A particle in a floor plan of eleven rectangles

A B · · ·
C D · · ·
E F · · ·
G H I J K

The columns are 4, 4, 1, 2 and 2 wide, and the rows, from the top, 2, 1, 2 and 2 high. Bound the lowest eigenvalue λ of the continuum −∇² in the lettered region, with ψ = 0 on its walls. Then bound the probabilities of some well-occupied rectangles.

Bounds, including those on probabilities, are rounded outwards (lower ones down, upper ones up). Gaps and the probabilities' ranges come from the printed bounds.

Enlarging the region lowers λ, so the enclosing 13×7 box gives λ ≥ π²(1/169 + 1/49) ≥ 0.2598. Rounding it into a disc of the same area 66 also lowers it (Faber–Krahn), so λ ≥ 2.4048²π/66 ≥ 0.2752. Along a wall-to-wall chord of length ℓ, the kinetic energy is at least π²/ℓ² per unit probability. Summed over the axis-parallel chords through a point, 1/ℓ² is 1/169 + 1/49 = 218/8281 in G and H; 1/64 + 1/49 = 113/3136 in A, B, C, D, E and F; 1/169 + 1/4 = 173/676 in I, J and K. So λ ≥ 218π²/8281 ≥ 0.2598.

The inscribed 8×7 rectangle ABCDEFGH gives λ ≤ 113π²/3136 ≤ 0.3557. A better trial state mixes the normalized ground states of two rectangles, each extended by zero: u₁ on ABCDEFGH (8×7, level 0.3557) and u₂ on GHIJK (13×2, level 2.526). Where they overlap, (∫uᵢuⱼ, ∫∇uᵢ·∇uⱼ) is (0.217, 0.0566) for u₁u₂. These are rounded to the safe side, and ψ = 100u₁ + u₂ has ∫ψ² ≥ 10044.4 and ∫|∇ψ|² ≤ 3570.846, so λ ≤ 0.3556.

Hersch's method gives each shared edge its own number p, and adds p∫ψ² over that edge to the energy on one side and −p∫ψ² on the other, which changes nothing in total. Each rectangle then separates into intervals with these Robin coefficients at their ends (∞ at walls), and λ is at least the lowest rectangle's level. The table gives each interval's two coefficients and its ground state, with rounded constants and coordinates measured within the rectangle, and adds up the exact levels, each rounded down.

rectangle | x ends: ground state | y ends: ground state | level ≥
A | (∞, −0.003): sin(0.391x) | (−0.359, ∞): sin(0.447(2−y)) | 0.1527 + 0.1999 = 0.3526
B | (0.003, ∞): sin(0.395(4−x)) | (−0.361, ∞): sin(0.444(2−y)) | 0.1557 + 0.1972 = 0.3529
C | (∞, −0.004): sin(0.390x) | (−0.104, 0.359): cos(0.448y + 0.23) | 0.1522 + 0.2003 = 0.3525
D | (0.004, ∞): sin(0.395(4−x)) | (−0.108, 0.361): cos(0.444y + 0.24) | 0.1562 + 0.1971 = 0.3533
E | (∞, −0.011): sin(0.386x) | (0.364, 0.104): cos(0.452y − 0.68) | 0.1486 + 0.2043 = 0.3529
F | (0.011, ∞): sin(0.400(4−x)) | (0.325, 0.108): cos(0.439y − 0.64) | 0.1596 + 0.1928 = 0.3524
G | (∞, 0.011): sin(0.400x) | (∞, −0.364): sin(0.440y) | 0.1596 + 0.1932 = 0.3528
H | (−0.011, 1.454): sin(0.329(4−x) + 0.22) | (∞, −0.325): sin(0.495y) | 0.1080 + 0.2448 = 0.3528
I | (−1.454, 1.454): exp(−1.454x) | (∞, ∞): sin(πy/2) | −2.1142 + 2.4674 = 0.3532
J | (−1.454, 1.462): sinh(1.45(2−x) + 2.9) | (∞, ∞): sin(πy/2) | −2.1141 + 2.4674 = 0.3533
K | (−1.462, ∞): sinh(1.45(2−x)) | (∞, ∞): sin(πy/2) | −2.1121 + 2.4674 = 0.3553

Hence λ ≥ 0.3524, set by F. Subdividing tightens this. Each row below uses the optimal p on its grid for the lower bound, and Rayleigh–Ritz with piecewise biquadratic functions for the upper one. Graded parts grow as 1:3:5:… from both ends.

parts per side | numbers p | functions | lower | upper | gap/upper | time
1 | 13 | 27 | 0.3528 | 0.3559 | 0.87% | 7 ms
2 equal | 70 | 141 | 0.3533 | 0.3545 | 0.34% | 20 ms
4 equal | 316 | 633 | 0.35376 | 0.35424 | 0.14% | 40 ms
8 equal | 1336 | 2673 | 0.35397 | 0.35420 | 0.065% | 0.1 s
8 graded | 1336 | 2673 | 0.354078 | 0.354175 | 0.027% | 0.1 s
16 graded | 5488 | 10977 | 0.354140 | 0.354169 | 0.0082% | 0.6 s

The certificate's 0.3524 closes 98% of the gap between Faber–Krahn's 0.2752 and the upper bound 0.354169.

Add a potential ±v where the ground state has probability P. As a trial state it gives λ(±v) ≤ λ ± vP, so with λ ≤ 0.354169, Hersch's lower bounds on λ(+v) and λ(−v) confine P.

place | v | λ(+v) ≥ | λ(−v) ≥ | proved range of P | best trial state
F | 0.02 | 0.359207 | 0.348907 | 25.1% to 26.4% | 25.7%
E | 0.02 | 0.359108 | 0.349007 | 24.6% to 25.9% | 25.3%
D | 0.02 | 0.356385 | 0.351816 | 11.0% to 11.8% | 11.4%
C | 0.02 | 0.356363 | 0.351838 | 10.9% to 11.7% | 11.3%